Dicke model of 50 + 1 qubits with a direct dipole coupling

Qubits with Pauli matrices X, Y, Z form groups of N = 50 and 1, and Σₛ sums over group s. They couple to an untruncated mode through q = a + a† and yₛ = ΣₛXᵢ/√Nₛ. In units of a's quantum,
H = a†a + 0.125Σ₁Zᵢ + 0.5Σ₂Zᵢ + 0.6qy₁ + 0.6qy₂ − 0.1y₁y₂.
Enclose the ground energy E over all spin sectors, and ⟨q²⟩.

Bounds are rounded outwards (lower ones down, upper ones up), and product states' energies are rounded up. Gaps come from the printed numbers.

With |A|² = A†A, a†a = |a − a†|²/4 + q²/4 − 1/2, so the commuting coordinates x = (q, y₁, y₂) have the potential xᵀKx/4, with K = [1, 1.2, 1.2; 1.2, 0, −0.2; 1.2, −0.2, 0]. The qubits' splittings are Δ = 0.25, 1. If each group were an oscillator (Holstein–Primakoff), the squared frequencies would be the eigenvalues of diag(1, 0.25, 1)(K + diag(0, 0.25, 1)), so z³ − 2.0625z² − 0.685z + 0.5415 = 0 and z ≈ −0.598, 0.401, 2.26. A negative root means that ⟨X⟩ = 0 is unstable at large N, so there is no estimate. A product state with ⟨X⟩ = 0.989, 0.997, and each mode in its best Gaussian state, gives E ≤ −24.64448. Ritz's method on 992 permutation-symmetric states about it gives E ≤ −24.64774, a gain of C ≈ 0.00326.

From below, subtract |A|²/4 for one operator A on each mode and each qubit, as if the ground state were a Gaussian in x.
For a: A = (a − a†) + 0.9988q + 1.2095y₁ + 1.1222y₂. Its commutator leaves (0.9988 − 1)/2 = −0.0006.
For a qubit of group 1: A = −icY + 1.2938(X − y₁/√50) + (0.0368q + 0.1252y₁ − 0.5193y₂)/√50. Its own X has the weight 1.2938 + (0.1252 − 1.2938)/50 = 1.270428, so c = 0.25/1.270428 ≈ 0.1967841 makes the commutator supply 0.125Z. In the sum over the group, Σ(X − y/√N)² = N − y² and its cross terms cancel, so the group costs 50(c² + 1.2938²)/4 ≤ 21.40804.
For the single qubit: A = −icY + 0.029q − 0.4417y₁ + 3.3785y₂, with c = 1/3.3785. Adding 3.5978²(y₂² − 1)/4 = 0 makes its cost (c² + 3.5978²)/4 ≤ 3.25795.
Let W's rows be the linear forms in x that end each A. What is left of K is
K + diag(0, 1.2938², 3.5978²) − WᵀW = [0.00020332, 0.00015334, 0.00028038; 0.00015334, 0.00025426, −0.00000109; 0.00028038, −0.00000109, 0.00089726].
That is positive semidefinite, with the nonzero pivots 2.0e-4, 1.4e-4, 1.8e-4, so E ≥ −0.0006 − 21.40804 − 3.25795 = −24.66659.

With more digits, and with parts of W left out:
restriction | lower bound | gap/C | time
no x in the mode's A (adiabatic) | −25.145 | 153 | 20 ms
W diagonal | −25.642 | 305 | 20 ms
no q in the qubits' A | −24.666 | 5.6 | 20 ms
no y in the mode's A | −25.142 | 152 | 10 ms
no restriction | −24.66502 | 5.3 | 10 ms

Re-optimized squares give H + 0.01q² ≥ −23.77294 and H − 0.01q² ≥ −25.63243. Subtracting E ≤ −24.64774 and dividing shows 87.48 ≤ ⟨q²⟩ ≤ 98.469 in the ground state, where a's vacuum has 1.

With one thing changed, and C taken afresh in each row:
change | product state's ⟨X⟩ | its energy | oscillator estimate | E | gap/C
mode–qubit couplings × 0.25 | 0, 0 | −6.7500 | −6.8100 | [−6.8067, −6.8049] | 0.033
× 0.5 | 0.833, 0.964 | −8.386 | unstable | [−8.456, −8.409] | 2.0
× 0.75 | 0.965, 0.992 | −14.7484 | unstable | [−14.7831, −14.7561] | 3.5
× 1.5 | 0.998, 0.999 | −53.6897 | unstable | [−53.7005, −53.6917] | 4.4
× 2 | 0.999, 1 | −94.6262 | unstable | [−94.6408, −94.6356] | 0.55
each N × 4 | 0.989, 0.997 | −98.5779 | unstable | [−98.5982, −98.5813] | 5.0
each N × 20 | 0.989, 0.997 | −492.8897 | unstable | [−492.9106, −492.8937] | 4.2